Eleven strictly correlated electrons in a dome-shaped dot with a dome-shaped core

In the continuous plane, eleven electrons have a density ρ that is the sum of a part ∝ (1 − r²/4) for r < 2, holding 6, and a part ∝ (1 − r²/36)³ for r < 6, holding 5. Pairs at distance d repel with w = 1/d. V is the least mean repulsion of any plan, a joint distribution of the 11 positions with density ρ.

Bounds on V are rounded outwards (lower ones down, upper ones up), and percentages come from the printed numbers unless stated otherwise.

A first bound uses only ∫r²ρ = 6·(4/3) + 5·7.2 = 44. As Σ_{i<j} d² = 11Σ|r_i|² − |Σr_i|², the mean d² of the 55 pairs is at most (1/5)·44 = 8.8, and since w is falling and convex in d², V is at least 55 times w at that d²: V ≥ 18.5.

Upper bounds. The mean number N(r) within r is 1, 2, … at r = 0.539, 0.777, 0.971, 1.15, 1.32, 1.50, 1.71, 2.08, 2.71, 3.45. Cut ρ into 2200 thin annuli of equal weight, deal them into 200 equally likely configurations, optimize each one's angles and rotate it at random. Placing electrons at N(r) = t, 1 + t, 2 + t, … for 0 < t < 1 gives V ≤ 26.998, the zigzag t, 2 − t, 2 + t, 4 − t, 4 + t, … gives 26.915, and annealing the deal gives 26.887 (7 s).

Lower bounds. Suppose w ≥ g = u(r) + u(r′) + Σ_{l≤L} K_l(r, r′) cos lθ at all radii and mutual angles θ, where each kernel K_l is positive semidefinite. Summed over all pairs and self-pairs, its term is a sum of squared multipole moments, which average at least those of ρ (zero for l > 0). So V ≥ 10∫ρu + ½∬ρρK₀ − ½Σ∫ρK_l(r, r). A semidefinite program finds g in 20 radial splines, and interval arithmetic checks it everywhere, lowering it slightly where needed. Gaps to the best plan are relative to its repulsion:
L | unknowns | V ≥ | gap | time | g at r = r′ = 1.4
0 | 210 | 19.768 | 26% | 5 s | 0.357
1 | 420 | 24.707 | 8.1% | 8 s | 0.500 + 0.194 cos θ
2 | 630 | 26.233 | 2.4% | 11 s | 0.579 + 0.304 cos θ + 0.082 cos 2θ
3 | 840 | 26.713 | 0.65% | 12 s | 0.627 + 0.377 cos θ + 0.133 cos 2θ + 0.037 cos 3θ
4 | 1050 | 26.828 | 0.22% | 15 s | 0.655 + 0.422 cos θ + 0.169 cos 2θ + 0.060 cos 3θ + 0.014 cos 4θ
6 | 1470 | 26.837 | 0.19% | 19 s | 0.664 + 0.437 cos θ + 0.182 cos 2θ + 0.069 cos 3θ + 0.020 cos 4θ + 0.003 cos 5θ
8 | 1890 | 26.838 | 0.18% | 21 s | 0.663 + 0.436 cos θ + 0.181 cos 2θ + 0.069 cos 3θ + 0.020 cos 4θ + 0.003 cos 5θ
Terms of g under 0.0005 in size are left out.

So 26.838 ≤ V ≤ 26.887. What follows is uncertified. In the best plan, multipole fluctuations account for 3% of the unrounded gap (l = 0), 12% (l = 1), 6% (l = 2), 3% (l = 4) and 2% (l = 5). The rest is any other l, w − g on the plan's pairs, and discretization.

The bound's derivative approximates the Kantorovich potential v = δV/δρ; a trap −v would balance the repulsion. The last three columns are averages over the best plan, for an electron at r and for the count within r:
r | N(r) | ρ | v − v(4.5) | r² × outward force | distance to nearest neighbour | count's variance
0.24 | 0.20 | 1.1 | 5.57 | 0.04 | 0.99 | 0.16
0.41 | 0.59 | 1.1 | 5.43 | 0.16 | 1.0 | 0.24
0.71 | 1.69 | 1.0 | 5.02 | 0.82 | 1.0 | 0.34
0.93 | 2.78 | 0.91 | 4.60 | 1.78 | 1.0 | 0.39
1.1 | 3.72 | 0.83 | 4.23 | 2.68 | 1.1 | 0.26
1.3 | 4.87 | 0.70 | 3.78 | 3.83 | 1.1 | 0.73
1.5 | 5.99 | 0.56 | 3.33 | 4.98 | 1.1 | 0.19
1.7 | 6.96 | 0.40 | 2.91 | 5.94 | 1.2 | 0.43
2.2 | 8.19 | 0.11 | 2.02 | 7.56 | 1.4 | 0.33
2.9 | 9.28 | 0.080 | 1.13 | 8.69 | 1.9 | 0.20
3.8 | 10.36 | 0.038 | 0.391 | 9.39 | 2.7 | 0.30
4.5 | 10.82 | 0.015 | 0 | 9.66 | 3.3 | 0.15

How closely the rounded series for g follow w at r = r′ = 1.4 (rounded and not yet lowered, they can slightly exceed it):
θ | w | L = 1 | L = 2 | L = 4 | L = 8
15° | 2.736 | 0.687 | 0.944 | 1.258 | 1.300
30° | 1.380 | 0.668 | 0.883 | 1.098 | 1.118
45° | 0.933 | 0.637 | 0.794 | 0.897 | 0.900
60° | 0.714 | 0.597 | 0.690 | 0.715 | 0.713
75° | 0.587 | 0.550 | 0.587 | 0.582 | 0.583
90° | 0.505 | 0.500 | 0.497 | 0.500 | 0.502
105° | 0.450 | 0.450 | 0.429 | 0.449 | 0.449
120° | 0.412 | 0.403 | 0.386 | 0.413 | 0.412
150° | 0.370 | 0.332 | 0.357 | 0.367 | 0.369
180° | 0.357 | 0.306 | 0.357 | 0.356 | 0.356

Each program's dual is a relaxed pair distribution. In any plan 11 + 2⟨Σ_{i<j} cos lθ⟩ is a mean square, but these distributions need to keep it nonnegative only for l ≤ L:
l | L = 1 | L = 2 | L = 4 | L = 8 | plan
1 | 0.2 | 0.2 | 0.4 | 0.4 | 0.8
2 | −91 | 1.3 | 0.7 | 0.7 | 0.5
3 | 38 | −78 | 2.4 | 1.9 | 1.3
4 | 98 | 53 | 8 | 8 | 12
5 | −29 | 14 | −13 | 1.2 | 1.5
6 | −56 | 68 | 50 | 31 | 42

Some of the plan's configurations, as radii and angles from the outermost, with their repulsion before rounding:
3.1 at 0°, 3.1 at 82°, 2.2 at 287°, 2.2 at 154°, 1.8 at 221°, 1.2 at 41°, 1.1 at 336°, 1.1 at 105°, 0.86 at 264°, 0.85 at 179°, 0.17 at 39°: repulsion 27.2
3.6 at 0°, 3.2 at 91°, 2.2 at 286°, 1.9 at 158°, 1.7 at 222°, 1.4 at 42°, 1.2 at 338°, 1.1 at 105°, 0.83 at 270°, 0.74 at 180°, 0.29 at 32°: repulsion 27.0
4.1 at 0°, 3.1 at 95°, 2.4 at 280°, 1.8 at 157°, 1.6 at 220°, 1.4 at 41°, 1.3 at 336°, 1.0 at 103°, 0.85 at 272°, 0.66 at 180°, 0.38 at 21°: repulsion 26.9
4.4 at 0°, 3.0 at 99°, 2.4 at 278°, 1.7 at 158°, 1.5 at 220°, 1.5 at 42°, 1.4 at 336°, 1.0 at 102°, 0.84 at 275°, 0.60 at 180°, 0.45 at 19°: repulsion 26.8
5.2 at 0°, 2.8 at 100°, 2.5 at 273°, 1.6 at 156°, 1.5 at 217°, 1.5 at 39°, 1.4 at 333°, 0.97 at 98°, 0.87 at 274°, 0.54 at 181°, 0.51 at 11°: repulsion 26.6